Raising a lower bound a few operators at a time: 4 electrons in 4 orbitals of the allyl radical beside the allyl radical, 4.60 Å apart, with one electron removed

The allyl radical beside the allyl radical, stacked in parallel 4.60 Å apart (atoms 1 to 8 are the first one's). Bond lengths in Å: C2–C3, C9–C10, C10–C11 1.37. We keep 4 electrons in 4 localized RHF/6-31G orbitals, and freeze the other 42. Filled in the mean field: 1 = p(C1) − p(C3) − p(C9) − p(C10), 2 = p(C1) − p(C3) + p(C10) + p(C11). Empty: 3 = p(C2) − p(C3) + p(C9) − p(C11), 4 = π*(C9–C10–C11).

Let a_p and b_p remove an up and a down electron from orbital p, and E_pq = a_p†a_q + b_p†b_q. Then H = Σ h_pq E_pq + ½ Σ (pq|rs) (E_pq E_rs − δ_qr E_ps) is defined by these rounded integrals, with h_pq = h_qp and (pq|rs) = (qp|rs) = (rs|pq). Any others are set to zero. That can drop small repulsion integrals, apart from their mean field, which we add to h. With that and the rounding, this H is only a model of the active space. Energies are in millihartree.
h11 = −1009, h22 = −1009, h33 = −563, h44 = −840, h12 = 208, h13 = 90, h14 = −44, h23 = 94, h24 = 44
(11|11) = 319, (11|22) = 226, (11|33) = 205, (11|44) = 325, (22|22) = 319, (22|33) = 211, (22|44) = 325, (33|33) = 358, (33|44) = 179, (44|44) = 455
(12|12) = 46, (13|13) = 58, (14|14) = 71, (23|23) = 57, (24|24) = 71, (34|34) = 28
(11|12) = −41, (11|13) = −54, (11|14) = −18, (11|23) = −6, (11|24) = −43, (11|34) = 34, (22|12) = −41, (22|13) = −3, (22|14) = 43, (22|23) = −53, (22|24) = 18, (22|34) = −35, (33|12) = 33, (33|13) = 57, (33|14) = −5, (33|23) = 55, (33|24) = 8, (44|12) = −92, (44|13) = −62, (44|14) = 43, (44|23) = −63, (44|24) = −43
(12|13) = 29, (12|14) = −24, (12|23) = 29, (12|24) = 24, (13|14) = 24, (13|23) = 32, (13|24) = 10, (13|34) = −18, (14|23) = −9, (14|24) = −26, (14|34) = −25, (23|24) = −23, (23|34) = 18, (24|34) = −25

Here we take one electron away, and keep the same orbitals and geometry.

E₀ is the lowest energy of this finite-basis H for N↑ = 2 up and N↓ = 1 down electrons. Write u_p = a_p†a_p and d_p = b_p†b_p for the occupations. ⟨H⟩ is linear in the moments, the expectation values of normal-ordered products, which make up the reduced density matrices (RDMs). As H is real, we can take the state to be real, so that a product and its adjoint have the same moment. Minimizing ⟨H⟩ over all values of the moments that meet a chosen set of necessary conditions is a semidefinite program, and gives a lower bound (the variational 2-RDM method, or bootstrap).

The N-representability conditions that we impose are:
- Sum rules: ⟨(N↑ − 2)X⟩ = ⟨(N↓ − 1)X⟩ = 0, where X is 1, a_p†a_q or b_p†b_q.
- Box bounds: a product of occupations has a moment between 0 and 1, and any other moment is within ±0.5.
- ⟨A†A⟩ ≥ 0 for each single operator A that is a product of one or two creators or annihilators.
- The square O†O has ⟨O†O⟩ ≥ 0 for every real combination O of the operators in a chosen basis, so that their moment matrix ⟨A†B⟩ is positive semidefinite. It has a block for each way of changing N↑ and N↓: a†a (with b†b and 1), a†b, b†a, aa, ba, bb, a†a†, a†b†, b†b†, a, b, a† and b†. Complete blocks give the P (pair), Q (hole pair) and G (particle–hole) conditions.

This H is small enough to diagonalize, so we do that first. To make a trial state, we take the main kets of the exact lowest state, and optimize and round their amplitudes. This trial state, which we don't normalize, gives an upper bound. In its kets, pq creates the singlet pair a_p†b_q† + a_q†b_p†, pp creates a_p†b_p†, and a lone p creates a_p†.
ψ = 500|11 2⟩ + 500|22 1⟩ − 62|44 1⟩ − 62|44 2⟩ − 56|22 4⟩ + 55|11 4⟩ + 29|23 4⟩ − 28|13 4⟩ − 27|22 3⟩ − 25|11 3⟩ + 22|14 2⟩ − 22|24 1⟩ + 15|24 3⟩ − 14|14 3⟩ − 12|33 2⟩ − 11|33 1⟩ + 9|44 3⟩
Its energy is U ≈ −2451.907, and its correlation energy, counted from the determinant of its most occupied natural orbitals, is 24. The orbitals hold 1.47, 1.47, 0.01 and 0.05 electrons. By the gap we mean U minus the lower bound, and by a gain or loss a rise or fall of the lower bound. We also solve with complete blocks beforehand, and use that bound and E₀ to judge our progress and decide when to stop.

We start with an empty basis. The bound is then −6258.

At each step we look for single operators or small groups that would rule out the current minimizer, and shortlist them, mainly by cheap estimates that use ψ. We try each candidate by solving again, and keep the one that raises the bound most per operator. Those that we show or work through are picked afterwards: the winner, and a sample that favours large gains and violations. Choices are made before rounding, and ties or very near ties are broken arbitrarily. Gains, losses and computed bounds follow from the rounded gaps, so a very small gain or loss shows as zero. Moments, matrix entries, weights and other diagnostics are each rounded from unrounded values, so they can disagree in the last digits, or show as zero when small. Numbers are computed in floating point unless they are called proved. Proved bounds are rounded outwards, and the windows between them come from the printed numbers, as do percentages. By the minimizer we mean the optimal moments, taken near their analytic centre if they aren't unique.

The dual solution is a certificate: it writes ⟨H⟩ as the bound plus nonnegative terms, such as weighted squares. A term's slack is its value in ψ, so the slacks add up to the gap and show where the bound, or ψ, falls short. In a tight certificate, an operator's square can therefore have a large weight only if the operator nearly annihilates ψ. A certificate's split into squares isn't unique, so squares that we quote in different places can come from different splits.

Step 1. The gap is 3806. We try 24 candidates, and show 7.
Terms with most slack, taking at most one from each block: 221(0.5 + ⟨d3a1†a3⟩) has 110; 216(0.5 + ⟨d3a2†a3⟩) has 108.
The off-diagonal moments that lower the minimizer's energy most, relative to ψ, are ⟨a1†a2⟩ = −0.5 (0.00 in ψ; coefficient 416 in ⟨H⟩, counting every term with this moment).
Gains from some candidates: b3a1, b4a1, b1a3 and b3a4 → 195; b3a1, b3a2, b1a3 and b2a3 → 378; b3a2, b1a3 and b2a3 → 214; a1†a4† and a2†a4† → 67; a1†b2†, a1†b4† and a2†b4† → 168; a1†b4†, a2†b1† and a2†b4† → 168; a1†b4†, a2†b4†, a4†b1† and a4†b2† → 338.
A larger group can help where its members can't. So when progress is slow, we may also add many of a block's operators at once, and repeatedly drop those that the certificate needs least. Of the groups along the way that are small enough for one step (never over 14) and keep over 15% of the gain that the pruning starts with, we take the one that gains most per operator. Blocks that are hardly violated or lack fewer than four operators are left out. A dash means that the operators added gain too little to be worth pruning, or that pruning left no such group.
block | lowest eigenvalue if complete | missing operators | gain from all | group left by pruning | its gain | per operator
a†a | −5.6 | 33 | 3797 | 1, u1, a2†a1, u2, a2†a3, a3†a1, u4, d1, b1†b2, d2, b3†b1, b3†b2, b4†b1, d4 | 1547 | 111
a†b | −2.4 | 16 | 3350 | a1†b1, a1†b2, a1†b3, a1†b4, a2†b1, a2†b2, a2†b3, a2†b4, a3†b1, a3†b2, a3†b3, a4†b1, a4†b2, a4†b4 | 2627 | 188
b†a | −2.4 | 16 | 2483 | b1†a1, b1†a2, b1†a3, b1†a4, b2†a1, b2†a2, b2†a3, b2†a4, b3†a1, b3†a3, b4†a1, b4†a2, b4†a3, b4†a4 | 1994 | 142
aa | −0.94 | 6 | 253 | a3a1, a4a1, a3a2, a4a2 | 209 | 52
ba | −3.3 | 16 | 3426 | b1a1, b2a1, b3a1, b4a1, b1a2, b2a2, b3a2, b4a2, b1a3, b2a3, b3a3, b1a4, b2a4, b4a4 | 2933 | 210
bb | −1.2 | 6 | 150 | – | – | –
a†a† | −0.94 | 6 | 253 | a1†a3†, a1†a4†, a2†a3†, a2†a4† | 209 | 52
a†b† | −3.4 | 16 | 2972 | a1†b1†, a1†b3†, a1†b4†, a2†b1†, a2†b2†, a2†b3†, a2†b4†, a3†b1†, a3†b2†, a3†b3†, a3†b4†, a4†b1†, a4†b2†, a4†b4† | 2159 | 154
b†b† | −0.90 | 6 | 141 | – | – | –
a | −0.24 | 4 | 3 | – | – | –
a† | −0.59 | 4 | 104 | – | – | –
We keep b1a1, b2a1, b3a1, b4a1, b1a2, b2a2, b3a2, b4a2, b1a3, b2a3, b3a3, b1a4, b2a4 and b4a4.

Step 2. The gap is 873. We try 22 candidates, and show 12.
Terms with most slack: 134(0.5 + ⟨u3a1†a2⟩) has 67; 114(0.5 + ⟨a1†a2⟩) has 57.
(a) The minimizer has ⟨a3†b1†b3a4⟩ = 0.5 (0.00 in ψ; coefficient −36 in ⟨H⟩), ⟨a3†b2†b3a4⟩ = −0.5 (0.00 in ψ; coefficient 36 in ⟨H⟩), ⟨u3d1⟩ = 0.01, ⟨u3d2⟩ = 0.01, ⟨u4d3⟩ = 0 and ⟨u3b1†b2⟩ = 0.00. For O = b3a4 − 0.7 b1a3 + 0.7 b2a3,
⟨O†O⟩ = ⟨u4d3⟩ + 0.49⟨u3d1⟩ + 0.49⟨u3d2⟩ − 1.4⟨a3†b1†b3a4⟩ + 1.4⟨a3†b2†b3a4⟩ − 0.98⟨u3b1†b2⟩ = 0.00 + 0.00 + 0.00 − 0.70 − 0.70 + 0.00 = −1.40, against less than 0.01 in ψ.
Adding b3a4 would constrain ⟨d3a2†a4⟩, ⟨d3a1†a4⟩, ⟨a1†b4†b3a4⟩, ⟨a2†b4†b3a4⟩ and 8 more, whose box-bound terms have slack 33 + 30 + 25 + 25 + 132 = 245. It gains 248.
(b) The minimizer has ⟨a1†a2⟩ = −0.5 (0.00 in ψ; coefficient 416 in ⟨H⟩), ⟨u1⟩ = 0.98, ⟨u2⟩ = 0.97, ⟨d3⟩ = 0.03, ⟨u1d3⟩ = 0.02, ⟨u2d3⟩ = 0.02 and ⟨d3a1†a2⟩ = 0.00. For O = a1†b3† − a2†b3†,
⟨O†O⟩ = [1 − ⟨u1⟩ − ⟨d3⟩ + ⟨u1d3⟩] + [1 − ⟨u2⟩ − ⟨d3⟩ + ⟨u2d3⟩] − 2[⟨d3a1†a2⟩ − ⟨a1†a2⟩] = 0.01 + 0.02 − 1.00 = −0.97, against 0.038 in ψ.
Adding a1†b3† and a2†b3† would constrain ⟨a1†a2⟩, whose box-bound term has slack 57. They gain 51.
(c) The minimizer has ⟨u4⟩ = 0.03, ⟨u1u4⟩ = 0.01, ⟨u2u4⟩ = 0.01 and ⟨u4a1†a2⟩ = 0. For O = a1†a4† − a2†a4†,
⟨O†O⟩ = [1 − ⟨u1⟩ − ⟨u4⟩ + ⟨u1u4⟩] + [1 − ⟨u2⟩ − ⟨u4⟩ + ⟨u2u4⟩] − 2[⟨u4a1†a2⟩ − ⟨a1†a2⟩] = 0.00 + 0.01 − 1.00 = −0.99, against less than 0.01 in ψ.
Adding a1†a4† and a2†a4† would constrain ⟨a1†a2⟩, whose box-bound term has slack 57. They gain 67.
Gains from other candidates: a1†a2 and u3 → 65; a1†a3 and a2†a3 → 64; a3†a4, b1†b4 and b2†b4 → 112; a4†a3, b1†b3 and b2†b3 → 97; a3a1 and a3a2 → 67; b4a3 → 218; b4b1 and b4b2 → 67; a1†b4† and a2†b4† → 56; a1† and a2† → 55.
We keep b3a4. To see why b3a4 and b1a1 go together, note that b3a4|23 4⟩ = −b1a1|11 2⟩. These kets have amplitudes 29 and 500 in ψ, so they cancel in b3a4 + 0.058 b1a1. Its square averages to 0.0015 in ψ, against 0.0031 for b3a4 alone. The new certificate has b3a4 in the square of b3a4 + 0.08 b3a2 − 0.07 b3a1 − 0.05 b4a1 + 0.05 b1a1 + …, with weight 459, and its cross terms with b3a4 supply all of the coefficient −50 of ⟨a1†b4†b3a4⟩ in ⟨H⟩.

Step 3. The gap is 625. We try 22 candidates, and show 11.
Terms with most slack: 134(0.5 + ⟨u3a1†a2⟩) has 67; 113(0.5 + ⟨a1†a2⟩) has 57; 67(0.5 + ⟨d3b1†b2⟩) has 33.
(a) The minimizer has ⟨u3b1†b4⟩ = 0.5 (0.00 in ψ; coefficient −10 in ⟨H⟩), ⟨u3b2†b4⟩ = −0.5 (0.00 in ψ; coefficient 16 in ⟨H⟩), ⟨u3d1⟩ = 0.01, ⟨u3d2⟩ = 0.01, ⟨u3d4⟩ = 0 and ⟨u3b1†b2⟩ = 0.00. For O = b4a3 − 0.7 b1a3 + 0.7 b2a3,
⟨O†O⟩ = ⟨u3d4⟩ + 0.49⟨u3d1⟩ + 0.49⟨u3d2⟩ − 1.4⟨u3b1†b4⟩ + 1.4⟨u3b2†b4⟩ − 0.98⟨u3b1†b2⟩ = 0.00 + 0.00 + 0.00 − 0.70 − 0.70 + 0.00 = −1.40, against less than 0.01 in ψ.
Adding b4a3 would constrain ⟨u3b2†b4⟩, ⟨a3†b4†b3a4⟩, ⟨u3b1†b4⟩, ⟨a3†b4†b2a4⟩ and 9 more, whose box-bound terms have slack 30 + 28 + 27 + 25 + 134 = 244. It gains 245.
(b) The minimizer has ⟨u3a1†a2⟩ = −0.5 (0.00 in ψ; coefficient 2 in ⟨H⟩), ⟨u3⟩ = 0.02, ⟨u1u3⟩ = 0 and ⟨u2u3⟩ = 0. For O = a1†a3 − a2†a3,
⟨O†O⟩ = [⟨u3⟩ − ⟨u1u3⟩] + [⟨u3⟩ − ⟨u2u3⟩] + 2⟨u3a1†a2⟩ = 0.02 + 0.02 − 1.00 = −0.96, against 0.01 in ψ.
Adding a1†a3 and a2†a3 would constrain ⟨u3a1†a2⟩, whose box-bound term has slack 67. They gain 64.
(c) The minimizer has ⟨a2†a3⟩ = 0.47 (−0.03 in ψ; coefficient 188 in ⟨H⟩) and ⟨u1a3†a4⟩ = −0.5 (0.00 in ψ; coefficient 20 in ⟨H⟩). For A = a1†a2, B = a1†a3 and C = a1†a4,
⟨A†A⟩ = ⟨u2⟩ − ⟨u1u2⟩ = 0.01
⟨A†B⟩ = ⟨a2†a3⟩ − ⟨u1a2†a3⟩ = 0.5, ⟨B†B⟩ = ⟨u3⟩ − ⟨u1u3⟩ = 0.02
⟨A†C⟩ = ⟨a2†a4⟩ − ⟨u1a2†a4⟩ = −0.5, ⟨B†C⟩ = ⟨a3†a4⟩ − ⟨u1a3†a4⟩ = 0.5, ⟨C†C⟩ = ⟨u4⟩ − ⟨u1u4⟩ = 0.02
So O = A − B + C has ⟨O†O⟩ = −3.0, against 0.03 in ψ.
Adding a1†a2, a1†a3 and a1†a4 would constrain ⟨u1a3†a4⟩ and ⟨u1a2†a4⟩, whose box-bound terms have slack 10 + 3 = 13. They gain 23.
Gains from other candidates: a1†a2 and u3 → 65; a2†a3, b4†b1 and b4†b2 → 68; b1†b3 and b2†b3 → 62; a3a1 and a3a2 → 67; b2b1, b4b1 and b4b3 → 33; b3b1 and b3b2 → 67; a1†a4† and a2†a4† → 67; b1†b4† and b2†b4† → 38.
We keep b4a3. Note that b4a3|24 3⟩ = −b1a1|11 2⟩. These kets have amplitudes 15 and 500 in ψ, so they cancel in b4a3 + 0.03 b1a1. Its square averages to 0.00048 in ψ, against 0.0010 for b4a3 alone. The new certificate has b4a3 in the square of b4a3 + 0.07 b2a3 + 0.07 b3a4 + 0.06 b1a1 + …, with weight 420, and its cross terms with b4a3 supply all of the coefficient 56 of ⟨a3†b4†b3a4⟩ in ⟨H⟩.

Step 4. The gap is 380. We try 22 candidates, and show 11.
(a) The minimizer has ⟨u3a1†a2⟩ = −0.5 (0.00 in ψ; coefficient 2 in ⟨H⟩), ⟨u1u3⟩ = 0 and ⟨u2u3⟩ = 0. For O = a3a1 + a3a2,
⟨O†O⟩ = ⟨u1u3⟩ + ⟨u2u3⟩ + 2⟨u3a1†a2⟩ = 0.00 + 0.00 − 1.00 = −1.00, against less than 0.01 in ψ.
Adding a3a1 and a3a2 would constrain ⟨u3a1†a2⟩, whose box-bound term has slack 67. They gain 67.
(b) The minimizer has ⟨u1⟩ = 0.97, ⟨u3⟩ = 0.02 and ⟨u1u2⟩ = 0.97. For O = a2†a1 + u3,
⟨O†O⟩ = [⟨u1⟩ − ⟨u1u2⟩] + ⟨u3⟩ + 2⟨u3a1†a2⟩ = 0.00 + 0.02 − 1.00 = −0.98, against 0.02 in ψ.
Adding a2†a1 and u3 would constrain ⟨u3a1†a2⟩, whose box-bound term has slack 67. They gain 65.
Gains from other candidates: a1†a3 and a2†a3 → 64; b1†b3, b2†b3 and b4†b3 → 77; b1†b4 and b2†b4 → 62; b2b1, b4b1 and b4b3 → 33; b2b1, b3b2 and b4b3 → 33; b3b1 and b3b2 → 67; b4b1 and b4b2 → 67; a1†a4† and a2†a4† → 67; b1†b4† and b2†b4† → 37.
We keep a3a1 and a3a2. Since a3a2 takes an electron from the nearly empty orbital 3, it nearly annihilates ψ, and its square averages to only 0.0021 there. The new certificate has a3a2 in the square of a3a2 + 0.94 a3a1, with weight 72.

Step 5. The gap is 313. We try 22 candidates, and show 8.
Terms with most slack: 112(0.5 + ⟨a1†a2⟩) has 56; 67(0.5 + ⟨d3b1†b2⟩) has 34; 67(0.5 − ⟨d4b1†b2⟩) has 34.
(a) The minimizer has ⟨u4a1†a2⟩ = −0.5 (0.00 in ψ; coefficient −132 in ⟨H⟩), ⟨a1†a3†a4a2⟩ = −0.5 (0.00 in ψ; coefficient 18 in ⟨H⟩), ⟨u1a3†a4⟩ = −0.5 (0.00 in ψ; coefficient 20 in ⟨H⟩), ⟨u1u3⟩ = 0, ⟨u1u4⟩ = 0.01 and ⟨u2u4⟩ = 0.01. For O = a3a1 + a4a1 + a4a2,
⟨O†O⟩ = ⟨u1u3⟩ + ⟨u1u4⟩ + ⟨u2u4⟩ + 2⟨u1a3†a4⟩ + 2⟨a1†a3†a4a2⟩ + 2⟨u4a1†a2⟩ = 0.00 + 0.01 + 0.01 − 1.00 − 1.00 − 1.00 = −2.98, against 0.03 in ψ.
Adding a4a1 and a4a2 would constrain ⟨u2a3†a4⟩, ⟨a1†a4†a3a2⟩, ⟨u1a3†a4⟩, ⟨a1†a3†a4a2⟩ and ⟨u4a1†a2⟩, whose box-bound terms have slack 12 + 10 + 10 + 9 + 1 = 42. They gain 96, and separately they gain 32 and 31.
(b) For O = a3a1 + a4a2,
⟨O†O⟩ = ⟨u1u3⟩ + ⟨u2u4⟩ + 2⟨a1†a3†a4a2⟩ = 0.00 + 0.01 − 1.00 = −0.99, against 0.02 in ψ.
Adding a4a2 would constrain ⟨u2a3†a4⟩ and ⟨a1†a3†a4a2⟩, whose box-bound terms have slack 12 + 9 = 21. It gains 31.
(c) The minimizer has ⟨a1†a2⟩ = −0.5 (0.00 in ψ; coefficient 416 in ⟨H⟩), ⟨u1⟩ = 0.97, ⟨u2⟩ = 0.97, ⟨d4⟩ = 0.03, ⟨u1d4⟩ = 0.02, ⟨u2d4⟩ = 0.02 and ⟨d4a1†a2⟩ = 0.00. For O = a1†b4† − a2†b4†,
⟨O†O⟩ = [1 − ⟨u1⟩ − ⟨d4⟩ + ⟨u1d4⟩] + [1 − ⟨u2⟩ − ⟨d4⟩ + ⟨u2d4⟩] − 2[⟨d4a1†a2⟩ − ⟨a1†a2⟩] = 0.02 + 0.02 − 1.00 = −0.96, against 0.01 in ψ.
Adding a1†b4† and a2†b4† would constrain ⟨a1†a2⟩, whose box-bound term has slack 56. They gain 56.
Gains from other candidates: b1†b4 and b2†b4 → 62; a4a1 → 32; a1†a3† and a2†a3† → 55; a1†a3†, a2†a3† and a2†a4† → 86; a1†b3† and a2†b3† → 52.
We keep a4a1 and a4a2. Since a4a2 takes an electron from the nearly empty π*(C9–C10–C11), it nearly annihilates ψ, and its square averages to only 0.016 there. The new certificate has a4a2 in the square of a4a1 + a4a2 − 0.2 a3a2 + 0.15 a3a1, with weight 59, and its cross terms with a4a2 supply −23 of the coefficient −24 of ⟨u2a3†a4⟩ in ⟨H⟩.

Step 6. The gap is 216.8. We try 22 candidates, and show 10.
Slack in each block or other part of the certificate, leaving out any that rounds to zero: box bounds 190, single operators 1, aa 2, ba 24.
(a) The minimizer has ⟨d3b1†b2⟩ = −0.5 (0.00 in ψ; coefficient 2 in ⟨H⟩), ⟨d3⟩ = 0.03, ⟨d1d3⟩ = 0 and ⟨d2d3⟩ = 0. For O = b1†b3 − b2†b3,
⟨O†O⟩ = [⟨d3⟩ − ⟨d1d3⟩] + [⟨d3⟩ − ⟨d2d3⟩] + 2⟨d3b1†b2⟩ = 0.03 + 0.03 − 1.00 = −0.94, against 0.007 in ψ.
Adding b1†b3 and b2†b3 would constrain ⟨d3b1†b2⟩, whose box-bound term has slack 34. They gain 59.3.
(b) For O = b3b1 + b3b2,
⟨O†O⟩ = ⟨d1d3⟩ + ⟨d2d3⟩ + 2⟨d3b1†b2⟩ = 0.00 + 0.00 − 1.00 = −1.00, against 0 in ψ.
Adding b3b1 and b3b2 would constrain ⟨d3b1†b2⟩, whose box-bound term has slack 34. They gain 67.0.
(c) The minimizer has ⟨d4b1†b2⟩ = 0.5 (0.00 in ψ; coefficient −132 in ⟨H⟩), ⟨d1⟩ = 0.48, ⟨d4⟩ = 0.03 and ⟨d1d2⟩ = 0. For O = d4 − 0.6 b2†b1,
⟨O†O⟩ = ⟨d4⟩ + 0.36[⟨d1⟩ − ⟨d1d2⟩] − 1.2⟨d4b1†b2⟩ = 0.03 + 0.17 − 0.60 = −0.40, against 0.20 in ψ.
Adding b2†b1 and d4 would constrain ⟨d4b1†b2⟩, whose box-bound term has slack 34. They gain 46.2.
Gains from other candidates: b1†b4 and b2†b4 → 61.6; b4†b1, b4†b2 and b4†b3 → 46.9; a2a1 → 19.9; a2a1 and a4a3 → 38.4; a4a3 → 21.9; b4b1 and b4b2 → 67.0; b1†b4† and b2†b4† → 36.9.
We keep b3b1 and b3b2.

Step 7. The gap is 149.8. We try 22 candidates, and show 8.
Slack by part: box bounds 123, single operators 1, aa 2, ba 24.
(a) The minimizer has ⟨u3a2†a4⟩ = −0.5 (0.00 in ψ; coefficient −20 in ⟨H⟩), ⟨u2u3⟩ = 0.01 and ⟨u3u4⟩ = 0. For O = a3a2 − a4a3,
⟨O†O⟩ = ⟨u2u3⟩ + ⟨u3u4⟩ + 2⟨u3a2†a4⟩ = 0.01 + 0.00 − 1.00 = −0.99, against less than 0.01 in ψ.
Adding a4a3 would constrain ⟨u3a2†a4⟩ and ⟨u3a1†a4⟩, whose box-bound terms have slack 4 + 1 = 5. It gains 21.9.
(b) The minimizer has ⟨d1b3†b4⟩ = −0.5 (0.00 in ψ; coefficient 20 in ⟨H⟩), ⟨d1d3⟩ = 0 and ⟨d1d4⟩ = 0. For O = b3b1 + b4b1,
⟨O†O⟩ = ⟨d1d3⟩ + ⟨d1d4⟩ + 2⟨d1b3†b4⟩ = 0.00 + 0.00 − 1.00 = −1.00, against 0 in ψ.
Adding b4b1 would constrain ⟨d1b3†b4⟩ and ⟨b1†b4†b3b2⟩, whose box-bound terms have slack 11 + 10 = 21. It gains 32.0.
(c) The minimizer has ⟨u1a2†a4⟩ = 0.5 (0.04 in ψ; coefficient −38 in ⟨H⟩) and ⟨a1†a2†a4a3⟩ = −0.5 (−0.03 in ψ; coefficient 38 in ⟨H⟩). For A = a1†a2†, B = a1†a4† and C = a3†a4†,
⟨A†A⟩ = 1 − ⟨u1⟩ − ⟨u2⟩ + ⟨u1u2⟩ = 0
⟨A†B⟩ = −⟨a2†a4⟩ + ⟨u1a2†a4⟩ = 0.5, ⟨B†B⟩ = 1 − ⟨u1⟩ − ⟨u4⟩ + ⟨u1u4⟩ = 0.01
⟨A†C⟩ = ⟨a1†a2†a4a3⟩ = −0.5, ⟨B†C⟩ = −⟨a1†a3⟩ + ⟨u4a1†a3⟩ = 0.5, ⟨C†C⟩ = 1 − ⟨u3⟩ − ⟨u4⟩ + ⟨u3u4⟩ = 0.95
So O = A − B + 0.6C has ⟨O†O⟩ = −1.8, against 0.29 in ψ.
Adding a1†a2†, a1†a4† and a3†a4† would constrain ⟨a1†a2†a4a3⟩ and ⟨u1a2†a4⟩, whose box-bound terms have slack 18 + 4 = 22. They gain 29.8.
Gains from other candidates: a2†a3, a4†a1 and a4†a3 → 27.1; b1†b3 and b1†b4 → 20.6; b2†b3 and b4†b1 → 13.9; a2a1 and a4a3 → 38.4; b4b2 → 31.0.
We keep b4b1.

In tables, O combines the new operators, and perhaps some already in the basis, so that its square has a negative average at the minimizer.

Step 8. The gap is 117.8. We try 22 candidates, and show 7.
Terms with most slack: 38(0.5 + ⟨b1†b2†b4b3⟩) has 19; 38(0.5 + ⟨a1†a2†a4a3⟩) has 18; the square of b4a4 − 0.87 b3a1 − 0.83 b4a2 − 0.72 b3a2 + … with weight 59 has 12.
Off the diagonal, the energy is lowered most by ⟨d4b2†b3⟩ = 0.5 (0.00 in ψ; coefficient −76 in ⟨H⟩), ⟨d4b1†b3⟩ = 0.5 (0.00 in ψ; coefficient −74 in ⟨H⟩) and ⟨u4a1†a3⟩ = 0.47 (0.00 in ψ; coefficient −74 in ⟨H⟩).
add | O | ⟨O†O⟩ | in ψ | gain
b1†b4, b2†b3 | b1†b4 − b2†b3 | −0.94 | 0.023 | 8.5
b1†b4, b3†b2 | b1†b4 − 0.7 b3†b2 | −0.44 | 0.26 | 14.2
a2a1 | a4a1 + a4a2 − 0.8 a2a1 | −1.0 | 0.53 | 19.9
a4a3 | a3a2 − a4a3 | −1.0 | <0.01 | 21.9
b2b1 | b2b1 + b3b1 | −1.0 | 0 | 17.0
b2b1, b4b3 | b2b1 + b3b1 + b4b3 | −3.0 | 0 | 42.0
b4b3 | b3b1 + b4b3 | −1.0 | 0 | 20.0
We keep a4a3.

Step 9. The gap is 95.9. We try 22 candidates, and show 13.
Slack by part: box bounds 69, single operators 1, aa 2, ba 24.
(a) The minimizer has ⟨d1b2†b3⟩ = −0.5 (0.00 in ψ; coefficient −70 in ⟨H⟩), ⟨d1d2⟩ = 0 and ⟨d1d3⟩ = 0. For O = b2b1 + b3b1,
⟨O†O⟩ = ⟨d1d2⟩ + ⟨d1d3⟩ + 2⟨d1b2†b3⟩ = 0.00 + 0.00 − 1.00 = −1.00, against 0 in ψ.
Adding b2b1 would constrain ⟨d1b2†b4⟩, ⟨d2b1†b3⟩ and ⟨d1b2†b3⟩, whose box-bound terms have slack 5 + 3 + 2 = 10. It gains 17.0.
(b) The minimizer has ⟨d3b1†b4⟩ = 0.5 (0.00 in ψ; coefficient 26 in ⟨H⟩) and ⟨d3d4⟩ = 0. For O = b3b1 + b4b3,
⟨O†O⟩ = ⟨d1d3⟩ + ⟨d3d4⟩ − 2⟨d3b1†b4⟩ = 0.00 + 0.00 − 1.00 = −1.00, against 0 in ψ.
Adding b4b3 would constrain ⟨d3b2†b4⟩, ⟨d3b1†b4⟩ and ⟨d4b1†b3⟩, whose box-bound terms have slack 5 + 3 + 3 = 11. It gains 20.0.
(c) The minimizer has ⟨b1†b2†b4b3⟩ = −0.5 (0.00 in ψ; coefficient 38 in ⟨H⟩). For O = b2b1 + b3b1 + b4b3,
⟨O†O⟩ = ⟨d1d2⟩ + ⟨d1d3⟩ + ⟨d3d4⟩ + 2⟨d1b2†b3⟩ + 2⟨b1†b2†b4b3⟩ − 2⟨d3b1†b4⟩ = 0.00 + 0.00 + 0.00 − 1.00 − 1.00 − 1.00 = −3.00, against 0 in ψ.
Adding b2b1 and b4b3 would constrain ⟨b1†b2†b4b3⟩, ⟨d1b2†b4⟩, ⟨d3b2†b4⟩, ⟨d3b1†b4⟩ and 3 more, whose box-bound terms have slack 19 + 5 + 5 + 3 + 7 = 39. They gain 42.0, and separately they gain 17.0 and 20.0.
Gains from other candidates: a2†a3 and a4†a1 → 13.6; b1†b3 and b4†b3 → 5.6; b1†b4 and b2†b3 → 8.5; b1†b4, b3†b2 and b3†b4 → 25.6; b1†b4 and d3 → 5.6; b2†b3 and b4†b3 → 8.4; b2†b4 and b3†b1 → 14.2; a2a1 → 16.5; b4b2 → 9.0; a1†a2† and a3†a4† → 15.8.
We keep b2b1 and b4b3.

Step 10. The gap is 53.9. We try 22 candidates, and show 8.
Off the diagonal, the energy is lowered most by ⟨a1†a2†a4a3⟩ = −0.5 (−0.03 in ψ; coefficient 38 in ⟨H⟩), ⟨a1†a2⟩ = −0.030 (0.001 in ψ; coefficient 416 in ⟨H⟩) and ⟨u1b1†b3⟩ = 0.11 (0.00 in ψ; coefficient −108 in ⟨H⟩).
add | O | ⟨O†O⟩ | in ψ | gain
a1†a3, a4†a2 | a1†a3 + 0.4 a4†a2 | −0.24 | 0.14 | 13.7
b1†b2, b4†b3 | b4†b3 + 0.7 b1†b2 | −0.44 | 0.24 | 6.7
b1†b4, b2†b3 | b1†b4 − b2†b3 | −0.94 | 0.023 | 8.5
a2†b2, a2†b3 | a2†b3 + 0.9 a2†b2 | −0.18 | 0.001 | 8.3
a2a1 | a4a3 + 0.4 a2a1 | −0.25 | 0.13 | 16.5
b4b2 | b3b1 + b4b2 | −1.0 | 0 | 9.0
a1†a2†, a3†a4† | a1†a2† + 0.4 a3†a4† | −0.25 | 0.13 | 15.8
a2†b2†, a2†b3† | a2†b2† − 0.9 a2†b3† | −0.17 | 0.028 | 5.5
We keep a2a1. The new certificate has a2a1 in the square of a4a3 + 0.15 a3a1 + 0.15 a2a1 − 0.14 a3a2 + …, with weight 130, and its cross terms with a2a1 supply all of the coefficient 38 of ⟨a1†a2†a4a3⟩ in ⟨H⟩.

Steps 11 to 19, showing only what we keep:
step | gap | add | O | ⟨O†O⟩ | in ψ | gain
11 | 37.4 | b4b2 | b3b1 + b4b2 | −1.0 | 0 | 9.0
12 | 28.40 | a1†b1, a1†b3 | a1†b3 + 0.9 a1†b1 | −0.19 | 0.001 | 8.28
13 | 20.12 | a2†b4 | a1†b1 + a2†b4 | −0.17 | 0.014 | 3.69
14 | 16.43 | a1†b4, a2†b1 | a2†b1 + 0.9 a1†b4 | −0.15 | 0.003 | 5.26
15 | 11.17 | a4†b2 | a2†b1 − 0.7 a1†b4 − 0.2 a4†b2 | −0.021 | 0.0006 | 3.14
16 | 8.03 | a3†b1 | a2†b1 + 0.6 a1†b4 − 0.2 a3†b1 | −0.018 | 0.010 | 1.60
17 | 6.43 | a1†b2 | a1†b2 − 0.9 a2†b1 | −0.053 | 0.0055 | 0.74
18 | 5.69 | a2†b2 | a2†b2 − 0.8 a1†b2 | −0.014 | 0.0025 | 1.41
19 | 4.28 | a3†b2 | a2†b2 − 0.9 a1†b2 + 0.6 a3†b2 + 0.5 a3†b1 | −0.013 | 0.015 | 0.59

With 38 operators added, the bound is −2455.60 and the gap is 3.69. We stop here to keep the program small.

If a square averages to −v at the minimizer, forcing it up to zero should raise the bound by about kv²/2, where k is its stiffness. A new operator often gains more than that, since it allows other squares too. One extra solve gives the stiffness of every square: 1/k = gᵀ(∇²Φ)⁻¹g, where g is the gradient of that average with respect to the independent moments, and Φ = −μ Σ log det is the interior-point solver's barrier, summed over the blocks and scalar inequalities, at the central path's point with μ = gap/200. These estimates can be a poor guide, so we leave them out at steps where box bounds account for much of the gap, and out of a step's table, or its set of worked examples, if that has an estimate far above the gap.

To judge what completing one block would gain, we can add up kv²/2 over the negative eigenvectors that it would have at the last minimizer:
block | lowest eigenvalue | Σ kv²/2 | gain
a†a | −0.035 | 6.0 | 3.61
a†b | −0.0084 | 0.25 | 0.76
b†a | 0.0004 | 0 | 0.00
a†a† | 0 | 0 | 0.00
a†b† | −0.0049 | 0.02 | 0.22
b†b† | 0.015 | 0 | 0.00
Completing every block, which gives all of P, Q and G, would leave a gap of 0.024. Adding the T1 and T2 conditions as well, ⟨O†O + OO†⟩ ≥ 0 for every cubic O, would leave 0.011.

The sum-of-squares certificate for the conditions that we chose, rounded to rational numbers and verified in exact arithmetic, proves E₀ ≥ −2455.60. These are some of its main squares:
weight | operator | slack
513 | b3a3 + 0.22 b3a2 + 0.22 b3a1 + 0.21 b2a3 + … | 0.21
443 | b4a4 + 0.15 b1a1 − 0.11 b2a4 − 0.07 b3a1 + … | 0.04
225 | b2a4 − 0.32 b1a4 + 0.3 b4a2 − 0.2 b2a3 + … | 0.12
202 | b4a2 + 0.41 b2a2 + 0.33 b1a2 − 0.3 b4a1 + … | 0.02
165 | a2†b1 − 0.46 a1†b1 + 0.34 a2†b4 + 0.26 a2†b2 + … | 0.23
124 | a2†b4 − 0.96 a1†b4 + 0.46 a2†b2 + 0.42 a1†b1 + … | 0.05
Note that b4a4|44 2⟩ = b1a1|11 2⟩. These kets have amplitudes −62 and 500 in ψ, so they cancel in b4a4 + 0.12 b1a1. Its square averages to 0.0075 in ψ, against 0.015 for b4a4 alone.

With the trial state, we have proved −2455.60 ≤ E₀ ≤ −2451.90, a window of 3.70, or 15% of ψ's correlation energy. Our earlier diagonalization gave E₀ ≈ −2451.92, so the lower bound is off by 3.68 and the upper by 0.02.